A one-dimensional cluster A₂BC with contact forces

The real line holds two bosons A of mass 5, one particle B of mass 9 and a fixed centre C. H = Σpᵢ²/2mᵢ + Σgᵢⱼδ(xᵢ − xⱼ) over six pairs (ħ = 1), where g(AA) = −1, g(AB) = −2, g(AC) = −1 and g(BC) = −2. Is A₂BC stable, and where is the bottom E of its spectrum?

Decimal bounds, including those on the margin of stability, are rounded outwards (lower ones down, upper ones up). Percentages come from the printed bounds.

A pair of reduced mass μ has the cusp exp(−κ|x|), with κ = −μg: κ(AA) = 1 × 5/2 = 5/2, κ(AB) = 2 × 45/14 = 45/7, κ(AC) = 1 × 5 = 5 and κ(BC) = 2 × 9 = 18. So A₂ is bound at −½ × 5/2 × 1 = −5/4, AB is bound at −½ × 45/7 × 2 = −45/7, AC is bound at −½ × 5 × 1 = −5/2 and BC is bound at −½ × 18 × 2 = −18.

Share each particle's kinetic energy equally among its attractive pairs (three for A, three for B), which then have reduced masses μ(AA) = 15/2, μ(AB) = 135/14, μ(AC) = 15 and μ(BC) = 27. That gives E ≥ −Σμg²/2 = −3117/28 ≥ −111.3215.

Barta: E is at least the least Hψ/ψ of any positive ψ. The product ψ of the six cusps cancels every δ, and decays in each gap at the rate a = Σκ of the pairs spanning it. With vᵢ = −∂ᵢ ln ψ/mᵢ, the six orderings up to reflection have
ordering | a | v | Hψ/ψ = −Σ½mv² | probability
AABC | 195/14, 160/7, 28 | −39/14, −25/14, −4/7, 0 | −7605/392 − 3125/392 − 72/49 = −5653/196 | 0.1986
AACB | 195/14, 160/7, 216/7 | −39/14, −25/14, 0, 24/7 | −7605/392 − 3125/392 − 2592/49 = −15733/196 | 0.1802
ABAC | 195/14, 447/14, 28 | −39/14, −2, 11/14, 0 | −7605/392 − 18 − 605/392 = −7633/196 | 0.1422
ABCA | 195/14, 447/14, 195/14 | −39/14, −2, 0, 39/14 | −7605/392 − 18 − 7605/392 = −11133/196 | 0.2858
ACAB | 195/14, 447/14, 216/7 | −39/14, 0, 3/14, 24/7 | −7605/392 − 45/392 − 2592/49 = −14193/196 | 0.1290
BAAC | 216/7, 447/14, 28 | −24/7, −3/14, 11/14, 0 | −2592/49 − 45/392 − 605/392 = −10693/196 | 0.0642
The least value, in AACB, proves E ≥ −15733/196 ≥ −80.2705. The probabilities go as 1/Πa, and averaging with their unrounded values gives E ≤ −54.8089.

The v need not be a gradient. Squaring ∂ᵢ + mᵢvᵢ proves E ≥ −max Σ½mv² whenever the separation speeds of two neighbours, before and after their exchange, add up to at least −2g: 2 for AA, 4 for AB, 2 for AC and 4 for BC. The centre C keeps v = 0. The optimum rounds to this, with v reversed and negated in mirror images.
ordering | v | Σ½mv²
AABC | −3.59, −2.59, −1.35, 0 | 57.19175
AACB | −2.72, −1.72, 0, 2.65 | 57.49325
ABAC | −3.57, −2.35, 0.41, 0 | 57.13375
ABCA | −3.15, −2, 0, 2.41 | 57.3265
ACAB | −2.26, 0, 0.28, 3.13 | 57.05105
BAAC | −3.52, −0.74, 0.26, 0 | 57.2948
In ABCA, for instance, AB has 1.15 + 2.85 = 4 with BACA, BC has 2 + 2 = 4 with ACBA and CA has 2.41 − 0.41 = 2 with ABAC. Hence E ≥ −57.49325.

For an upper bound, let the rate in a gap depend freely on the two groups that it separates: a = 14.1 for A–ABC, 28.5 for B–A₂C, 32.8 for C–A₂B, 24 for A₂–BC and 32.7 for AB–AC.
ordering | probability, rounded to sum to 1 | v | Σ½mv² | contacts Σga
AABC | 0.1724 | −2.82, −1.98, −44/45, 0 | 33.98 | −14.1 − 48 − 65.6 = −127.7
AACB | 0.1984 | −2.82, −1.98, 0, 19/6 | 74.81 | −14.1 − 24 − 57 = −95.1
ABAC | 0.1266 | −2.82, −31/15, −0.02, 0 | 39.10 | −28.2 − 65.4 − 32.8 = −126.4
ABCA | 0.2944 | −2.82, −31/15, 0, 2.82 | 58.98 | −28.2 − 65.4 − 14.1 = −107.7
ACAB | 0.1456 | −2.82, 0, 0.84, 19/6 | 66.77 | −14.1 − 32.7 − 57 = −103.8
BAAC | 0.0626 | −19/6, −0.84, −0.02, 0 | 46.89 | −57 − 32.7 − 32.8 = −122.5
The unrounded entries give E ≤ −55.6994, and sums of 3, 8 and 24 such functions, with identical particles told apart and then symmetrized, give −55.9040, −56.3350 and −56.4511 (1.4 s).

Against E ≤ −56.4511, relative gaps are 97% for shared kinetic energy, 42% for Barta and 1.5% for the unrounded v, whose bound is −57.2789 (20 ms). Uncertified, the optimum's multipliers (and the trial state) give probability 0.310 (0.305) to ABCA, 0.231 (0.214) to AACB and 0.173 (0.158) to ACAB, the trial state's three likeliest orderings, while ⟨δ⟩ is 7.45 (7.38) for AA, 10.63 (10.32) for AB, 10.81 (10.90) for AC and 21.47 (21.05) for BC.

The same bound on the fragments gives thresholds of at least −34.1633 for A + ABC, −77/4 for A₂ + BC, at least −17.5732 for C + A₂B, −125/14 for AB + AC and at least −8.4500 for B + A₂C. So A₂BC is stable, by at least 22.2878, or about 39% of |E|.